Which importance score picks the best cubic operators

Example 1: isopentane with its C3–C5 bond stretched to 2.35 Å, in STO-3G

Isopentane (C₅H₁₂, SMILES CCC(C)C, with its heavy atoms numbered from the left), with its C3–C5 bond stretched from 1.53 to 2.35 Å. Its nuclei are fixed at these points, in Å:
C1 0.164 0.065 −2.223
C2 −0.278 −0.554 −0.902
C3 0.374 0.091 0.326
C4 −0.089 1.533 0.521
C5 −0.119 −1.169 2.248
H6 −0.26 −0.489 −3.058
H7 −0.164 1.098 −2.304
H8 1.248 0.039 −2.312
H9 −0.022 −1.616 −0.912
H10 −1.364 −0.479 −0.811
H11 1.46 0.09 0.18
H12 0.355 1.954 1.421
H13 −1.171 1.573 0.623
H14 0.203 2.156 −0.321
H15 −1.193 −1.195 2.417
H16 0.236 −2.192 2.14
H17 0.356 −0.733 3.124
We keep 32 electrons in 32 localized RHF/STO-3G orbitals, and freeze 10 core electrons. Filled in Hartree–Fock: 1 = σ(C1–C2), 2 = σ(C1–H6), 3 = σ(C1–H7), 4 = σ(C1–H8), 5 = σ(C2–C3), 6 = σ(C2–H9), 7 = σ(C2–H10), 8 = σ(C3–C4), 9 = σ(C3–C5), 10 = σ(C3–H11), 11 = σ(C4–H12), 12 = σ(C4–H13), 13 = σ(C4–H14), 14 = σ(C5–H15), 15 = σ(C5–H16), 16 = σ(C5–H17). Empty: 17 = σ*(C1–C2), 18 = σ*(C1–H6), 19 = σ*(C1–H7), 20 = σ*(C1–H8), 21 = σ*(C2–C3), 22 = σ*(C2–H9), 23 = σ*(C2–H10), 24 = σ*(C3–C4), 25 = σ*(C3–C5), 26 = σ*(C3–H11), 27 = σ*(C4–H12), 28 = σ*(C4–H13), 29 = σ*(C4–H14), 30 = σ*(C5–H15), 31 = σ*(C5–H16), 32 = σ*(C5–H17).

H is the Hamiltonian in these orbitals, defined by its integrals rounded to doubles, and E₀ is its lowest singlet energy, in this finite basis and not the continuum. Energies are in millihartree, measured from the Hartree–Fock energy, rounded to −193.86108 hartree. Hartree–Fock means the solution that our iterations reach, which need not be the lowest. Bounds are proved, rounding errors included, and other numbers are only computed. The bounds are rounded outwards, and the windows between them come from the printed numbers. A solve can stop short of its optimum, usually by under 0.1 millihartree, so two solves of the same program can differ slightly.

A lower bound L comes from a semidefinite program that writes H − L as a sum of squares, plus terms that vanish at this electron number and spin. The P, Q and G conditions supply the squares O†O in which O is a sum of terms a_p a_q (P), of terms a†_p a†_q (Q), or of terms a†_p a_q and a constant (G). The T2′ condition supplies (C + u)†(C + u) + (C + v)(C + v)†, whose three-body parts cancel. Here C is a sum of cubic terms a†_p a_q a_r, and u and v are sums of single annihilators. We use the doublet part of T2′, in which C has spin ½ and is a sum of terms E_pq a_r, where E_pq = a†_p↑ a_q↑ + a†_p↓ a_q↓. The dual program minimizes the energy over one- and two-electron density matrices that give the vanishing terms a zero mean and no allowed square a negative one. No real state need have these relaxed density matrices. A square's mean is a quadratic form in its coefficients, so each condition says that this form's matrix has no negative eigenvalue. To write it, we normal-order the terms with respect to Hartree–Fock, and count distinct products of spin-orbital operators as orthonormal.

An upper bound comes from a trial state, for which we try two or more choices of orbitals and starting point, suggested by a rough solve with T2′, and keep the most promising. Apart from the bound, we compute the state's second-order perturbation correction, from a random sample of its terms if there are too many to sum.

A selected-CI trial state of about 1 million determinants in localized orbitals gives E₀ ≤ −404.7, and second-order perturbation theory would lower its energy by 2.6. P, Q and G give E₀ ≥ −542.8, so the window between the bounds is 138.1 wide.

The whole T2′ matrix has rows for 32³ = 32768 index triples pqr. It gives E₀ ≥ −411.0, a window of 6.3. We now start from no triples, and add them in batches. In each round every score below proposes the remaining triples that it ranks highest, we solve with each proposal, and we keep the one that gains most. The batches' sizes are drawn at random, first as 2% to 4% of all triples and then as 45% to 90% of those that we have, and rounded to one figure. We stop once we have 97% of the whole matrix's gain, or when the next batch, before rounding, would take us past 70% of its triples. The triples pqr and prq go together, with the larger of their scores. We work out the scores with energies in hartree, and add 10⁻⁷ d_p d_q d_r to break ties. Here d_p is how far the trial state's occupation of p lies from Hartree–Fock's, and Γ_ps,qr = Σ_στ ⟨a†_pσ a†_sτ a_rτ a_qσ⟩ is the two-electron density matrix.
- product: d_p d_q d_r.
- occupied indices: how many of p, q and r are occupied in Hartree–Fock.
- exchange: the exchange integral (pq|qp) times d_r.
- amplitudes: the sum over s of the squared first-order amplitude (pq|sr)/(|f_p − f_q| + |f_s − f_r|), with f the diagonal of the spin-averaged Fock matrix, when q and r are occupied and p and s empty or the reverse.
- trial Γ: the sum of Γ_ps,qr² over s in the trial state, for p and s different from q and r.
- discrepancy: the sum over s of the squared difference between the present relaxed Γ_ps,qr and the trial state's.
- random: a random number.

In order of the orbitals, d = 0.025, 0.022, 0.022, 0.022, 0.026, 0.023, 0.023, 0.025, 0.225, 0.024, 0.022, 0.022, 0.022, 0.022, 0.022, 0.022, 0.025, 0.022, 0.022, 0.022, 0.026, 0.023, 0.022, 0.026, 0.226, 0.023, 0.022, 0.022, 0.023, 0.022, 0.022, 0.022.

Before trying a change, we find the lowest and the fifth-lowest eigenvalue of the enlarged T2′ matrix at the present relaxed density matrices, in thousandths. A negative eigenvalue is a violation, and any above −0.05 is shown as 0. For each proposal we also give its two highest triples, and its commonest patterns. A pattern such as e†ff says that p is an empty valence orbital and q and r are filled.

Round 1, with a batch of at most 1000 triples.
score | highest triples | patterns | lowest eigenvalue | fifth
product | (25,25,25) (9,25,25) | e†fe 25%, f†fe 25%, f†ff 13% | −13.9 | −10.0
occupied indices | (9,9,9) (5,9,9) | f†ff 100% | −5.2 | −2.6
exchange | (3,25,3) (14,25,14) | f†ff 32%, f†fe 30%, e†fe 18% | −9.3 | −4.6
amplitudes | (25,9,9) (9,25,25) | e†ff 51%, f†ee 49% | −23.9 | −19.4
trial Γ | (25,9,9) (9,25,25) | e†ff 39%, f†ee 38%, f†fe 12% | −20.8 | −12.8
discrepancy | (25,7,1) (3,25,3) | e†ff 34%, f†ff 30%, f†ee 25% | −20.3 | −15.5
random | (28,32,32) (20,19,6) | f†fe 26%, e†fe 24%, f†ff 13% | −1.4 | 0
Gains (here and below, from the unrounded bounds), largest first: amplitudes 60.1, trial Γ 38.5, discrepancy 21.1, exchange 5.0, product 3.8, occupied indices 0.32, random 0.00.
The best proposal makes 999 triples and gives E₀ ≥ −482.7, a window of 78.0.

Round 2, with a batch of at most 800 triples.
score | highest triples | patterns | lowest eigenvalue | fifth
product | (25,25,25) (25,25,9) | f†fe 30%, e†fe 29%, f†ff 16% | −20.8 | −14.2
occupied indices | (9,9,9) (5,9,9) | f†ff 100% | −8.9 | −6.3
exchange | (3,25,3) (14,25,14) | f†fe 32%, f†ff 32%, e†fe 22% | −15.8 | −11.5
amplitudes | (3,29,19) (20,10,4) | f†ee 54%, e†ff 46% | −8.7 | −5.2
trial Γ | (15,31,9) (16,32,9) | e†ff 33%, f†ee 30%, f†fe 18% | −9.3 | −6.3
discrepancy | (14,25,14) (16,25,16) | f†ff 37%, e†ff 23%, f†fe 21% | −14.3 | −11.7
random | (30,29,24) (31,30,2) | f†fe 28%, e†fe 28%, e†ee 12% | −6.4 | −4.9
Gains, largest first: exchange 26.6, trial Γ 17.4, discrepancy 16.7, product 13.5, amplitudes 8.8, occupied indices 8.3, random 5.2.
The best proposal makes 1799 triples and gives E₀ ≥ −456.2, a window of 51.5.

Round 3, with a batch of at most 2000 triples.
score | highest triples | patterns | lowest eigenvalue | fifth
product | (21,25,25) (25,25,21) | f†fe 27%, e†fe 27%, f†ff 14% | −11.1 | −8.4
occupied indices | (5,9,9) (9,9,5) | f†ff 100% | −6.0 | −3.8
exchange | (2,23,2) (12,13,12) | e†fe 33%, f†fe 24%, e†ee 24% | −19.1 | −13.6
amplitudes | (3,29,19) (20,10,4) | f†ee 50%, e†ff 50% | −5.5 | −4.2
trial Γ | (25,31,9) (25,32,9) | f†ee 40%, e†ff 39% | −6.6 | −5.3
discrepancy | (9,9,1) (9,9,5) | e†ff 33%, f†ee 27%, f†fe 16% | −17.0 | −10.2
random | (7,19,13) (17,21,4) | f†fe 26%, e†fe 26%, e†ee 13% | −6.1 | −4.2
Gains, largest first: exchange 22.8, trial Γ 18.2, discrepancy 16.0, amplitudes 12.3, product 9.8, occupied indices 5.2, random 5.2.
The best proposal makes 3799 triples and gives E₀ ≥ −433.4, a window of 28.7.

Round 4, with a batch of at most 2000 triples.
score | highest triples | patterns | lowest eigenvalue | fifth
product | (5,9,9) (8,9,9) | f†fe 27%, e†fe 24%, f†ff 15% | −4.6 | −3.1
occupied indices | (5,9,9) (8,9,9) | f†ff 100% | −3.2 | −1.8
exchange | (19,17,3) (12,28,1) | e†fe 35%, f†fe 23%, e†ee 14% | −3.3 | −2.5
amplitudes | (3,29,19) (20,10,4) | f†ee 51%, e†ff 49% | −2.5 | −2.1
trial Γ | (22,9,9) (27,9,9) | f†ee 40%, e†ff 40% | −3.0 | −2.4
discrepancy | (23,10,9) (25,12,11) | e†ff 49%, f†ee 49% | −2.7 | −2.4
random | (13,19,12) (20,30,17) | e†fe 26%, f†fe 26%, e†ff 13% | −1.5 | −1.1
Gains, largest first: trial Γ 11.5, amplitudes 9.2, exchange 8.8, discrepancy 8.2, product 3.5, random 2.6, occupied indices 2.3.
The best proposal makes 5799 triples and gives E₀ ≥ −421.9, a window of 17.2.

Round 5, with a batch of at most 3000 triples.
score | highest triples | patterns | lowest eigenvalue | fifth
product | (17,25,25) (22,25,25) | f†fe 30%, e†fe 27%, f†ff 16% | −4.2 | −3.2
occupied indices | (6,9,9) (7,9,9) | f†ff 100% | −3.0 | −1.7
exchange | (12,28,1) (11,27,1) | e†fe 46%, e†ee 28%, f†fe 15% | −3.2 | −2.4
amplitudes | (28,9,5) (23,9,8) | e†ff 52%, f†ee 48% | −0.7 | −0.5
trial Γ | (24,29,29) (5,28,22) | e†ff 29%, f†ee 27%, f†fe 20% | −3.8 | −2.4
discrepancy | (19,9,6) (9,23,18) | e†ff 40%, f†ee 38% | −3.3 | −1.9
random | (31,24,21) (32,20,18) | e†fe 28%, f†fe 25%, f†ff 14% | −1.5 | −1.1
Gains, largest first: trial Γ 6.2, exchange 5.2, discrepancy 2.9, product 2.8, occupied indices 2.2, random 1.9, amplitudes 1.7.
The best proposal makes 8799 triples and gives E₀ ≥ −415.6, a window of 10.9.

Round 6, with a batch of at most 6000 triples.
score | highest triples | patterns | lowest eigenvalue | fifth
product | (23,25,25) (7,25,9) | f†fe 30%, e†fe 28%, f†ff 18% | −3.3 | −2.6
occupied indices | (7,9,9) (12,9,9) | f†ff 58%, f†fe 36% | −3.2 | −2.0
exchange | (12,28,1) (11,27,1) | e†fe 39%, f†fe 24%, e†ee 22% | −2.8 | −2.3
amplitudes | (3,25,25) (28,7,7) | f†ee 32%, e†ff 31%, f†fe 12% | −2.7 | −1.8
trial Γ | (18,20,3) (29,28,12) | f†fe 29%, e†fe 27%, e†ff 17% | −3.3 | −2.5
discrepancy | (32,15,6) (12,31,27) | f†fe 24%, e†ff 22%, f†ee 21% | −3.7 | −2.7
random | (27,31,19) (16,18,2) | e†fe 28%, f†fe 27%, f†ff 16% | −2.1 | −1.3
Gains, largest first: trial Γ 4.1, discrepancy 3.8, exchange 3.7, product 2.3, occupied indices 2.1, random 1.7, amplitudes 1.2.
The best proposal makes 14798 triples and gives E₀ ≥ −411.6, a window of 6.9.

So 45% of the triples gain 131.2 of the possible 131.8, or 100%.

Example 2: isoxazole with its C5–H8 bond stretched to 1.50 Å, in STO-3G

The definitions and methods carry over from above, with every symbol now referring to this example.

Isoxazole (C₃H₃NO, SMILES c1cnoc1, with its heavy atoms numbered from the left), with its C5–H8 bond stretched from 1.07 to 1.50 Å. Its nuclei are fixed at these points, in Å:
C1 −1.174 −0.035 0
C2 −0.269 −1.121 0
N 0.963 −0.697 0
O 0.921 0.652 0
C5 −0.352 1.051 0
H6 −2.243 −0.064 0
H7 −0.48 −2.171 0
H8 −0.61 2.529 0
We keep 26 electrons in 23 localized RHF/STO-3G orbitals, and freeze 10 core electrons. Filled in Hartree–Fock: 1 = σ(C1–C2), 2 = σ(C1–C5), 3 = π(C1–C5), 4 = σ(C1–H6), 5 = σ(C2–N), 6 = π(C2–N), 7 = σ(C2–H7), 8 = sp(N), 9 = σ(N–O), 10 = sp(O), 11 = p(O), 12 = σ(O–C5), 13 = σ(C5–H8). Empty: 14 = σ*(C1–C2), 15 = σ*(C1–C5), 16 = π*(C1–C5), 17 = σ*(C1–H6), 18 = σ*(C2–N), 19 = π*(C2–N), 20 = σ*(C2–H7), 21 = σ*(N–O), 22 = σ*(O–C5), 23 = σ*(C5–H8).

Energies are in millihartree, measured from the Hartree–Fock energy, rounded to −241.40265 hartree.

A selected-CI trial state of about 500,000 determinants in localized orbitals gives E₀ ≤ −358.9, and second-order perturbation theory would lower its energy by 4.7. P, Q and G give E₀ ≥ −502.2, so the window between the bounds is 143.3 wide.

The whole T2′ matrix has rows for 23³ = 12167 index triples pqr. It gives E₀ ≥ −370.2, a window of 11.3. We now start from no triples, and add them in batches. Where two tries are the same up to symmetry, we may solve just one.
- least change: the least of d_p, d_q and d_r.
- median change: the median of d_p, d_q and d_r.
- integrals: the sum of (pq|sr)² over s ≠ r.
- relaxed Γ: the sum of Γ_ps,qr² over s in the present relaxed density matrices, for p and s different from q and r.

In order of the orbitals, d = 0.022, 0.021, 0.079, 0.020, 0.019, 0.085, 0.021, 0.013, 0.032, 0.008, 0.034, 0.023, 0.075, 0.022, 0.021, 0.102, 0.020, 0.023, 0.098, 0.020, 0.042, 0.029, 0.076.

Round 1, with a batch of at most 200 triples.
score | highest triples | patterns | lowest eigenvalue | fifth
least change | (16,16,16) (16,19,16) | e†fe 26%, f†fe 24%, e†ee 14% | −8.8 | −5.2
median change | (16,16,16) (16,19,16) | e†ee 42%, e†fe 38%, f†ee 20% | −1.1 | 0
product | (16,16,16) (16,19,16) | e†fe 26%, f†fe 24%, f†ee 13% | −7.6 | −5.2
integrals | (10,21,10) (10,22,10) | f†fe 33%, e†fe 22%, f†ff 18% | −4.0 | −1.4
relaxed Γ | (13,23,23) (23,13,13) | f†ee 54%, e†ff 46% | −11.2 | −3.4
discrepancy | (6,8,6) (11,11,8) | f†ff 50%, f†fe 35%, e†ff 11% | −3.9 | −0.8
random | (5,18,12) (1,15,12) | f†fe 28%, e†fe 24%, f†ff 20% | −1.4 | 0
Gains (here and below, from the unrounded bounds), largest first: relaxed Γ 3.3, integrals 1.4, least change 0.38, product 0.30, discrepancy 0.09, median change 0.01, random 0.01.
The best proposal makes 200 triples and gives E₀ ≥ −498.9, a window of 140.0.

Round 2, with a batch of at most 200 triples.
score | highest triples | patterns | lowest eigenvalue | fifth
least change | (16,16,16) (16,19,16) | e†fe 28%, f†fe 27%, e†ee 20% | −16.9 | −10.3
median change | (16,16,16) (16,19,16) | e†ee 45%, e†fe 41%, f†ee 14% | −13.2 | −7.0
product | (16,16,16) (16,19,16) | e†fe 28%, f†fe 27%, e†ee 20% | −16.9 | −10.3
integrals | (10,21,10) (10,22,10) | f†fe 36%, e†fe 25%, f†ff 22% | −13.5 | −6.0
relaxed Γ | (2,19,16) (7,19,19) | e†ff 53%, f†ee 45% | −10.8 | −8.8
discrepancy | (11,11,8) (6,8,6) | f†ff 52%, f†fe 37% | −16.7 | −5.2
random | (16,23,18) (2,6,4) | e†fe 25%, f†fe 24%, f†ff 20% | −6.3 | −2.2
Gains, largest first: relaxed Γ 13.6, integrals 12.0, median change 5.1, least change 4.2, product 4.2, discrepancy 3.2, random 1.2.
The best proposal makes 399 triples and gives E₀ ≥ −485.3, a window of 126.4.

Round 3, with a batch of at most 300 triples.
score | highest triples | patterns | lowest eigenvalue | fifth
least change | (16,16,16) (16,19,16) | e†fe 33%, f†fe 24%, e†ee 21% | −22.7 | −16.9
median change | (16,16,16) (16,19,16) | e†fe 40%, e†ee 35%, f†fe 13% | −16.3 | −13.4
product | (16,16,16) (16,19,16) | e†fe 33%, f†fe 27%, e†ee 21% | −21.9 | −16.7
integrals | (10,21,10) (10,22,10) | f†fe 34%, e†fe 24%, f†ff 22% | −13.7 | −10.0
relaxed Γ | (3,19,17) (15,1,1) | e†ff 47%, f†ee 46% | −11.9 | −8.5
discrepancy | (11,11,8) (6,8,6) | f†ff 47%, f†fe 40%, e†ff 10% | −16.7 | −7.9
random | (18,9,1) (18,20,9) | e†fe 26%, f†fe 23%, f†ff 19% | −4.6 | −3.4
Gains, largest first: integrals 26.1, relaxed Γ 21.3, median change 10.2, product 9.3, least change 8.9, discrepancy 8.4, random 4.1.
The best proposal makes 698 triples and gives E₀ ≥ −459.2, a window of 100.3.

Round 4, with a batch of at most 400 triples.
score | highest triples | patterns | lowest eigenvalue | fifth
least change | (16,16,16) (16,19,16) | f†fe 28%, e†fe 28%, f†ff 15% | −19.2 | −14.9
median change | (16,16,16) (16,19,16) | e†fe 38%, e†ee 26%, f†fe 21% | −13.8 | −11.5
product | (16,16,16) (16,19,16) | e†fe 32%, f†fe 28%, e†ee 18% | −17.9 | −14.0
integrals | (1,15,1) (14,14,2) | f†ff 35%, f†fe 27%, e†fe 25% | −14.7 | −9.3
relaxed Γ | (3,19,17) (6,21,21) | e†ff 50%, f†ee 48% | −10.7 | −7.9
discrepancy | (6,8,6) (11,11,3) | f†ff 40%, f†fe 32%, e†ff 18% | −13.7 | −10.3
random | (2,4,1) (1,18,12) | f†fe 26%, f†ff 21%, e†fe 20% | −4.1 | −3.1
Gains, largest first: relaxed Γ 25.0, integrals 17.5, median change 14.2, discrepancy 14.2, product 10.9, least change 10.0, random 5.0.
The best proposal makes 1097 triples and gives E₀ ≥ −434.2, a window of 75.3.

Round 5, with a batch of at most 700 triples.
score | highest triples | patterns | lowest eigenvalue | fifth
least change | (16,16,16) (16,19,16) | e†fe 29%, f†fe 29%, f†ff 16% | −22.1 | −17.6
median change | (16,16,16) (16,19,16) | f†fe 32%, e†fe 31%, f†ff 16% | −18.8 | −15.8
product | (16,16,16) (16,19,16) | e†fe 32%, f†fe 27%, e†ee 20% | −21.4 | −17.4
integrals | (1,15,1) (14,14,2) | f†ff 29%, f†fe 28%, e†fe 28% | −21.4 | −16.3
relaxed Γ | (21,13,12) (12,21,17) | e†ff 45%, f†ee 45% | −7.2 | −6.3
discrepancy | (6,8,6) (11,11,3) | f†ff 34%, f†fe 28%, e†ff 18% | −17.4 | −13.9
random | (22,7,3) (1,18,3) | f†fe 30%, e†fe 23%, f†ff 20% | −6.2 | −4.8
Gains, largest first: integrals 23.2, median change 20.4, discrepancy 17.0, relaxed Γ 16.2, product 15.5, least change 13.1, random 7.8.
The best proposal makes 1796 triples and gives E₀ ≥ −411.0, a window of 52.1.

Round 6, with a batch of at most 900 triples.
score | highest triples | patterns | lowest eigenvalue | fifth
least change | (3,16,6) (6,16,3) | e†fe 30%, f†fe 26%, e†ee 17% | −9.3 | −6.6
median change | (23,16,16) (21,16,16) | e†fe 32%, f†fe 27%, e†ee 18% | −11.4 | −7.7
product | (23,16,16) (16,23,19) | e†fe 33%, f†fe 28%, e†ee 18% | −10.7 | −7.2
integrals | (2,15,4) (6,3,3) | f†fe 33%, e†fe 30%, f†ff 22% | −10.9 | −9.3
relaxed Γ | (12,19,16) (9,19,16) | e†ff 49%, f†ee 47% | −4.2 | −3.9
discrepancy | (3,8,3) (13,13,8) | e†ff 35%, f†ee 30%, f†fe 18% | −12.1 | −5.5
random | (16,23,20) (11,21,10) | f†fe 29%, e†fe 24%, f†ff 20% | −3.2 | −2.5
Gains, largest first: relaxed Γ 16.0, integrals 15.4, discrepancy 13.3, median change 11.1, product 10.5, least change 8.6, random 5.7.
The best proposal makes 2695 triples and gives E₀ ≥ −395.0, a window of 36.1.

Round 7, with a batch of at most 2000 triples.
score | highest triples | patterns | lowest eigenvalue | fifth
least change | (6,16,3) (6,3,3) | f†fe 31%, e†fe 29%, f†ff 15% | −10.5 | −7.3
median change | (23,16,16) (21,16,16) | f†fe 31%, e†fe 31%, e†ee 14% | −11.2 | −8.0
product | (23,16,16) (16,23,19) | e†fe 31%, f†fe 30%, e†ee 15% | −10.9 | −7.9
integrals | (2,15,4) (6,3,3) | f†fe 36%, e†fe 32%, f†ff 18% | −14.0 | −11.7
relaxed Γ | (7,17,15) (12,17,15) | e†ff 33%, f†fe 22%, e†fe 19% | −9.9 | −7.2
discrepancy | (3,8,3) (13,19,13) | f†fe 31%, e†ff 21%, f†ff 17% | −13.8 | −11.8
random | (16,17,8) (10,13,9) | f†fe 35%, e†fe 25%, f†ff 19% | −9.1 | −4.5
Gains, largest first: integrals 17.8, relaxed Γ 15.3, discrepancy 14.0, median change 12.1, product 12.1, least change 11.3, random 7.8.
The best proposal makes 4695 triples and gives E₀ ≥ −377.3, a window of 18.4.

Round 8, with a batch of at most 3000 triples.
score | highest triples | patterns | lowest eigenvalue | fifth
least change | (23,19,16) (23,19,19) | f†fe 32%, e†fe 23%, f†ff 19% | −3.4 | −2.4
median change | (21,16,16) (18,16,16) | f†fe 29%, e†fe 27%, f†ff 14% | −3.7 | −2.3
product | (23,19,16) (23,19,19) | f†fe 29%, e†fe 26%, f†ff 14% | −3.9 | −2.2
integrals | (8,18,3) (18,8,3) | f†fe 32%, e†fe 26%, f†ff 18% | −3.2 | −2.3
relaxed Γ | (12,17,15) (23,6,1) | f†fe 29%, e†ff 26%, e†fe 20% | −3.7 | −2.6
discrepancy | (23,8,2) (3,19,10) | f†fe 23%, f†ff 23%, e†ff 22% | −3.7 | −2.4
random | (2,23,7) (2,13,4) | f†fe 33%, e†fe 23%, f†ff 20% | −2.2 | −1.5
Gains, largest first: relaxed Γ 5.7, discrepancy 5.7, integrals 5.1, least change 3.4, median change 3.2, random 3.2, product 3.0.
The best proposal makes 7695 triples and gives E₀ ≥ −371.5, a window of 12.6.

So 63% of the triples gain 130.7 of the possible 132.0, or 99%.